Sum-rule bounds on the polarizability of HGaO

HGaO is linear, in the order H–Ga–O along z. It has Ga–H = 1.53 Å and Ga–O = 1.65 Å. Ĥ is the Coulomb Hamiltonian of 8 electrons (32 more are frozen) in 8 orbitals: 9σ² 10σ² 4π⁴ of Hartree–Fock (RHF) in aug-cc-pVDZ, and the 4 virtual combinations spanning their coupled response to an electric field along z. Its rounded integrals define a finite-basis problem, not the continuum one. Energies are in Eh, with totals counted from E(RHF) = −1998.613 Eh. The Fock levels are 9σ −0.592 (54% on Ga), 10σ −0.453 (71% on O), 4π −0.405 (84% on O), v₁ 0.103, v₂ 0.187 and v₃ 0.348. Percentages are uncertified weights of orbitals on atoms and, below, of vectors in excitations i → a of the RHF determinant (only the largest are listed).

ψ is the lowest of 492 ¹A₁ states (in C₂v). An excited state n, at ω above it, has strength s = |⟨n|Z|ψ⟩|², where Z sums the electrons' coordinates. Bound α_zz = 2Σs/ω in atomic units, from the sums m_k = Σsωᵏ, which are expectation values in ψ, and a sharp floor under ω. Bounds are rounded outwards. Widths are taken from the printed bounds; other table entries, intermediate steps and diagnostics use unrounded values.

Z takes ψ into 491 excited ¹A₁ states, as 47% 10σ → v₁, 34% 4π → v₂ and 11% 9σ → v₁. The lowest (72% 10σ → v₁) has ω ≥ Δ = 0.314. Both ψ and Δ come from an untimed diagonalization, and are then verified. The sums are m₀ = 7.74069, m₁ = 3.04233, m₂ = 1.30220 and m₃ = 0.682966. Putting every ω at Δ gives Unsöld's α_zz ≤ 2m₀/Δ = 15.481/0.314 ≈ 49.4. The mean is a₁ = m₁/m₀ = 0.39303, so by convexity α_zz ≥ 15.481/0.39303 ≈ 39.3. With the variance b₁² = m₂/m₀ − a₁² ≈ 0.01375, the worst case is a 2×2 matrix with elements a₁, b₁ and a* that has one level at Δ. That needs a* = 0.314 + 0.01375/(0.39303 − 0.314) ≈ 0.4880, so α_zz ≤ 15.481/(0.39303 − 0.01375/0.4880) ≈ 42.5. From m₃ the true element is a₂ ≈ 1.215, and 15.481/(0.39303 − 0.01375/1.215) ≈ 40.55 is a lower bound again. In general the sums through m_2k fix k Lanczos steps, and α_zz = 2m₀/(a₁ − b₁²/(a₂ − b₂²/…)). As the derivatives of 1/ω alternate in sign, this is too low when cut off after a_k (Gauss), and too high when closed by the a* that puts a pole at Δ (Radau):
k | a_k | b_k | a* | α_zz ≥ | ≤ | width/middle
1 | 0.3930 | 0.1173 | 0.4880 | 39.3 | 42.5 | 7.8%
2 | 1.215 | 0.4703 | 0.6184 | 40.55 | 41.07 | 1.3%
3 | 1.330 | 0.6022 | 0.8236 | 40.74 | 40.88 | 0.34%
4 | 1.605 | 0.9841 | 1.553 | 40.797 | 40.842 | 0.11%
5 | 2.637 | 1.265 | 1.792 | 40.816 | 40.834 | 0.044%
6 | 3.015 | 1.447 | 2.025 | 40.8234 | 40.8303 | 0.017%

The 6 steps take 2 ms. At k = 2, Gauss puts the rounded strengths 7.592 at 0.377 and 0.149 at 1.231, and Radau 3.050 at 0.314, 4.622 at 0.429 and 0.069 at 1.483. The uncertified spectrum's main lines are 0.929 at 0.314 (72% 10σ → v₁), 5.61 at 0.374 (74% 4π → v₂) and 0.878 at 0.439 (85% 9σ → v₁). Radau's pole at Δ gives 47% of its bound, but the real level only 14% of α_zz. The upper side has 47% of the unrounded slack. The oscillator strengths sum to 2m₁ = 6.08, against 8 active electrons.

For comparison, coupled Hartree–Fock with all electrons and all of aug-cc-pVDZ gives α_zz = 37.8 (uncertified). At a frequency ν < 0.314, 2/ω becomes 1/(ω − ν) + 1/(ω + ν). At k = 6, the ν² coefficient of α_zz lies in [297.3, 298.4], and α_zz(ν) in:
ν | k = 1 | k = 2 | k = 6
0.094 | [41.7, 46.1] | [43.23, 44.07] | [43.637, 43.658]
0.19 | [51.4, 63.1] | [54.3, 57.6] | [55.59, 55.80]
0.28 | [79.9, 176.9] | [90.3, 132.5] | [99.3, 107.7]